Magnetization steps of spins 1 on a tetrahedron inside an eight-membered ring

All 12 sites have spin s = 1. H = Σ J Sᵢ·Sⱼ over 26 bonds:
J = 1 on the path 5–6–…–12, 1–2, 1–3, 1–4, 1–5, 1–6, 1–12, 2–3, 2–4, 2–6, 2–7, 2–8, 3–4, 3–8, 3–9, 3–10, 4–10, 4–11, 4–12, 5–12
Bound the lowest energy E(S) of each total spin. With M the total Sᶻ, which M are provably the ground state's in H − hM?

Bounds on E(S) are rounded outwards (lower ones down, upper ones up), and the largest ε is rounded up. Gaps, steps and percentages come from the printed numbers.

The polarized state has E(12) = 26×1 = 26. A magnon Σ uᵢS⁻ᵢ lowers this by ε if εuᵢ = Σⱼ J sⱼ(uᵢ − uⱼ). Here Σⱼ J sⱼ is 6 on {1,2,3,4}, 3 on {5,7,9,11} and 4 on {6,8,10,12}, which leads to ε(ε − 4)²(ε − 6)(ε² − 10ε + 20)(ε³ − 14ε² + 56ε − 56)² = 0. The largest ε is the top root of ε³ − 14ε² + 56ε − 56, just under 7.6039 (2-fold). With each spin split into 2s spins 1/2, magnons are bosons whose hard cores and SᶻSᶻ repulsion (J > 0) only raise the energy, so E(12 − k) ≥ 26 − 7.6039k, and ε is the saturation field.

For S = 10, split H − 7.5M into solvable pieces and their symmetry images, whose minima add up to a lower bound. S(A) sums the spins on the sites A, and a ⊗ b → c gives the sizes of two spins and of their sum. M′ is a piece's own M:
  0.5 S₁·S(6,12) − 1.5M′ is least at 1 ⊗ 2 → 2: 0.5×(−1) − 1.5×2 = −3.5; likewise S₂·S(6,8), S₃·S(8,10) and S₄·S(10,12)
  0.5 S₆·S(5,7) − 1.5M′ is least at 1 ⊗ 2 → 2: 0.5×(−1) − 1.5×2 = −3.5; likewise S₈·S(7,9), S₁₀·S(9,11) and S₁₂·S(5,11)
  0.25 S(1,5,6)² − 1.5M′ is least at spin 2: 0.25×6 − 1.5×2 = −1.5 [8 images]
  0.5 S(1,2,3,4)² − 3M′ is least at spin 2: 0.5×6 − 3×2 = −3
Bonds in several pieces get their full J: 2×0.5 = 1 on 1–5, 1–6, 5–6 (and bonds equivalent by symmetry). The pieces' fields total 3 + 3×1.5 = 7.5 on 1, 2, 3, 4; 4×1.5 = 6 on 5, 7, 9, 11; 5×1.5 = 7.5 on 6, 8, 10, 12. The field missing on single spins costs at most 4×1.5×1 = 6. Subtract the squares' s(s+1) terms, 16. The sum is −4×3.5 − 4×3.5 − 8×1.5 − 3 − 6 − 16 = −65, so at M = S, E(S) ≥ −65 + 7.5S.

A moment bound minimizes ⟨H⟩ requiring only ⟨O†O⟩ ≥ 0 for spin polynomials O of a given degree, and that S² acts as S(S+1) in the moments used. From degree 2 it also uses two facts about a sector's lowest state: ⟨[H, Sᵢ·Sⱼ×Sₖ]⟩ = 0, and ⟨[O, [H, O]]⟩ ≥ 0 for O = Σ c Sᵢ·Sⱼ. At S = 10 the sizes are 13 (<0.1 s) and 330 (0.3 s) moments. Certified bounds on E(S), with the pieces retuned for each S:
S | multiplets | magnons ≥ | pieces ≥ | degree 1 ≥ | degree 2 ≥ | trial ≤
11 | 11 | 18.396 | 17.625 | 7.666 | 18.246 | 18.397
10 | 66 | 10.792 | 10.000 | 2.166 | 11.468 | 11.669
9 | 274 | 3.188 | 2.750 | −2.834 | 5.617 | 6.041
8 | 869 | −4.416 | −3.500 | −7.334 | 0.579 | 1.211
7 | 2211 | −12.020 | −8.400 | −11.334 | −3.789 | −2.980
6 | 4642 | −19.624 | −13.000 | −14.834 | −7.573 | −6.623
5 | 8162 | −27.228 | −16.800 | −17.834 | −10.805 | −9.867
4 | 12,078 | −34.832 | −20.400 | −20.334 | −13.484 | −12.595
3 | 14,938 | −42.436 | −23.000 | −22.334 | −15.596 | −14.785
2 | 15,026 | −50.039 | −24.000 | −23.712 | −17.115 | −16.407
1 | 11,298 | −57.643 | −25.000 | −24.216 | −17.922 | −17.142
0 | 4213 | −65.247 | −26.000 | −23.524 | −17.930 | −17.084

Relative to the spectrum's width, about 26 + 17.142 = 43.142, the worst gaps to the trial energies are 112% for magnons (at S = 0), 21% for pieces (at S = 0), 25% for degree 1 (at S = 11) and 2.2% for degree 2 (at S = 6).

M = S is lowest wherever its trial energy − hS is below the lower bound − hS′ of every other spin S′. That proves these steps below saturation:
  M = 10 between h = 11.669 − 5.617 = 6.052 and 18.396 − 11.669 = 6.727
  M = 11 between h = 18.397 − 11.468 = 6.929 and 26 − 18.397 = 7.603
The widest of these, at 5/6 of the full M, spans 8.9% of the saturation field. The table leaves M = 0, 1, 2, 3, 4, 5, 6, 7, 8 and 9 undecided.